Temple's bound by hand for the lowest Pᵉ level of charges −2, −1, +4 with masses 5, 1, ∞

Particles 1, 2 and 3 have charges −2, −1, +4 and masses 5, 1, ∞, and move in continuous space. With ħ = 1,
H = p₁²/10 + p₂²/2 − 8/r₁ − 4/r₂ + 2/r₁₂,
where r₁ and r₂ are measured from particle 3.
The Pᵉ sector has L = 1 and even parity. It has no s orbitals, so its continuum starts at E∞ = −40, the 2p energy of the pair (1, 3). Enclose its lowest level E₁ with a single exponential, relative to the binding energy B = E∞ − E₁.

Bounds are rounded outwards (lower ones down, upper ones up). Gaps and the final percentages come from the printed numbers.

The next level. Removing the positive term 2/r₁₂ lowers the first levels to −42 (2p2p), −368/9 (2p3p), −40.5 (2p4p) and −40.32 (2p5p). On 2p2p, 2p3p and 2p4p, r₁₂ has the matrix D ≈ [1.2575, −0.44055, −0.18406; −0.44055, 3.1283, −0.93930; −0.18406, −0.93930, 5.7519], and by Cauchy–Schwarz 1/r₁₂ is at least the operator that is D⁻¹ on them and 0 elsewhere (Bazley's projection). Adding 2D⁻¹ to their energies gives [−40.3010, 0.2688, 0.0983; 0.2688, −40.1741, 0.1253; 0.0983, 0.1253, −40.1287], with eigenvalues −40.5137, −40.2249 and −39.8651. 2p5p and the higher states stay put, so, rounding down, E₂ ≥ −40.32. With no level in between, (H − E₁)(H + 40.32) ≥ 0, which is Temple's E₁ ≥ ⟨H⟩ − σ²/(−40.32 − ⟨H⟩) for a state with ⟨H⟩ < −40.32 and variance σ².

An uncorrelated function. Take φ = A exp(−20r₁ − r₂), with wⱼ = xⱼ + iyⱼ, A = w₁z₂ − z₁w₂ and θᵢ the angle at particle i:
Hφ/φ = −40.5 − 2/r₂ + 2/r₁₂.
Here ⟨1/r₂⟩ = 0.5 and ⟨1/r₁₂⟩ ≈ 0.498766, so ⟨H⟩ ≈ −40.500000 − 1.000000 + 0.997532 = −40.502468, which rounds up to −40.50246. Also ⟨1/r₁₂²⟩ ≈ 0.330933, ⟨1/r₂²⟩ = 1/3 and ⟨1/(r₂r₁₂)⟩ ≈ 0.331163. The covariances of 1/r₂ and 1/r₁₂ are
[0.083333, 0.081780; 0.081780, 0.082165].
Weighted by the coefficients in Hφ/φ, the diagonal gives 0.33333 + 0.32866 and the cross terms −0.65424, so σ² ≈ 0.00775. Subtracting 0.00775/0.18246 gives −40.5450 ≤ E₁ ≤ −40.50246.

For scale, a separate calculation with 111 Hylleraas terms gives −40.5026996 ≤ E₁ ≤ −40.5026980, whose upper end gives B ≈ 0.503. These are several choices of exp(−αr₁ − βr₂ + γr₁₂), some tuned on a coarse grid:
choice | α, β, γ | E₁ ≤ | σ² | E₁ ≥ | gap/B
hydrogenic | 20, 2, 0 | −40.0191 | 1.27 | none, as ⟨H⟩ > −40.32 | –
tuned for ⟨H⟩ at γ = 0 | 20, 1, 0 | −40.50246 | 0.00775 | −40.5450 | 0.085
tuned for Temple at γ = 0 | 20, 1, 0 | −40.50246 | 0.00775 | −40.5450 | 0.085
tuned for ⟨H⟩ | 20, 1, 0 | −40.50246 | 0.00775 | −40.5450 | 0.085
tuned for Temple | 20, 1, 0 | −40.50246 | 0.00775 | −40.5450 | 0.085
exact cusps | 20, 2, 5/6 | −40.4233 | 2.197 | −61.7 | 42

One more term, ψ = (1 + t f) A exp(−20r₁ − r₂), with t chosen for the lower bound:
f | t | E₁ ≤ | σ² | E₁ ≥ | gap/B
r₁₂ | 0.023 | −40.50213 | 0.00599 | −40.5351 | 0.066
r₁₂² | 0.0025 | −40.5023 | 0.00715 | −40.5416 | 0.078
r₁r₂ cos θ₃ | −0.0041 | −40.50248 | 0.00733 | −40.5427 | 0.080
r₂ | 0.038 | −40.5016 | 0.00756 | −40.5433 | 0.083
r₂² | 0.019 | −40.49788 | 0.007582 | −40.5406 | 0.085
(r₁₂ − r₂) | 0.022 | −40.5025 | 0.00612 | −40.5361 | 0.067
The table leaves out f = (r₁ − r₂)², r₁r₂ and r₁, each of which removes under 3% of the lower bound's error. For f = r₁₂, in Lehmann's form, E₁ ≥ −40.32 + ‖(H + 40.32)ψ‖²/⟨ψ|H + 40.32|ψ⟩ ≈ −40.32 − (0.041044 + 0.040196t + 3.5099t²)/(0.18247 + 0.91130t + 0.76464t²), which at t = 0.023 is at least −40.5351.

Measured from −40.5026980, that function's upper bound is 0.11% of B higher and its lower bound 6.4% lower, against 300% without repulsion. Bazley's small matrix itself gives E₁ ≥ −40.514, which is 2.2% lower, and so beats every Temple bound from these one- and two-term functions.